Onsager's bound for 39 ions in an anisotropic harmonic trap

39 classical point ions move in three dimensions: 25 of kind A (charge q = 1), 10 of kind B (charge q = 2) and 4 of kind C (charge q = 3). A pair at distance r has the energy qq′/r, and the trap gives each particle q(x² + y² + 16z²)/2. Enclose the lowest energy E₀.

Bounds are rounded outwards (lower ones down, upper ones up), and the balanced spring constants down. Gaps come from the printed bounds.

Onsager's idea is to smear each charge over a ball of radius a. By Newton's theorem that can only lower the repulsions, and it adds the self-energy 3q²/(5a). The result is a charged fluid, whose energy is convex in its density, so it can't lie below the fluid's equilibrium.

The fluid. A uniform ellipsoid with charge Q = 57 cancels the trap if its semi-axes have the product 3Q/18 = 19/2 and its depolarizing factors are 1/18, 1/18 and 8/9. The semi-axes X, Y, Z = 4.96132, 4.96132, 0.38595 balance spring constants of 0.99999, 0.99999, 15.99992, just below the true ones, which keeps the bound valid. Its energy is 0.9Q² R_F(X², Y², Z²) = 2924.1 × 0.3018277 ≈ 882.57, with Carlson's elliptic integral.

Smearing also raises a particle's trap energy by (9/5)qa². The two costs are least at a³ = (1/6)q, when the ball has the fluid's density, and then total 0.9q²/a. The table uses the unrounded a.
kind | a | cost each | cost in all
A | 0.5503 | 1.63541 | 40.89
B | 0.6934 | 5.1921 | 51.92
C | 0.7937 | 10.20536 | 40.82
Subtracting 133.63 gives E₀ ≥ 748.9.

The best of 300 numerical descents gives 748.9 ≤ E₀ ≤ 762.1. Smearing adds 4.949 to each of its second moments Σqx², which the table compares with the fluid's.
axis | fluid's edge | farthest particle | fluid's moment | crystal's | smeared crystal's
x | 4.96 | 3.92 | 280.6 | 254.2 | 259.1
y | 4.96 | 3.97 | 280.6 | 253.8 | 258.7
z | 0.39 | 0.00 | 1.698 | 0 | 4.949

Overlapping balls account for under 0.1% of the gap (uncertified, from unrounded values): 4 AA pairs within 1.10, the closest at 1.08 (under 0.1%) and 2 AB pairs within 1.24, the closest at 1.21 (under 0.1%). The rest is the smeared crystal's energy above the fluid's. Relative to the correlation energy, 120.5, by which the crystal undercuts the 882.57 of the fluid, the gap is 11%. Other shapes, each at its best size, do no better:
smearing | lower bound | gap
hollow spheres | 742.2 | 17%
Gaussian clouds | 744.4 | 15%
balls of one radius, 0.666 | 746.0 | 13%

By the virial theorem the trap holds a third of E₀, so in any ground state its energy is between 249.6 and 254.1.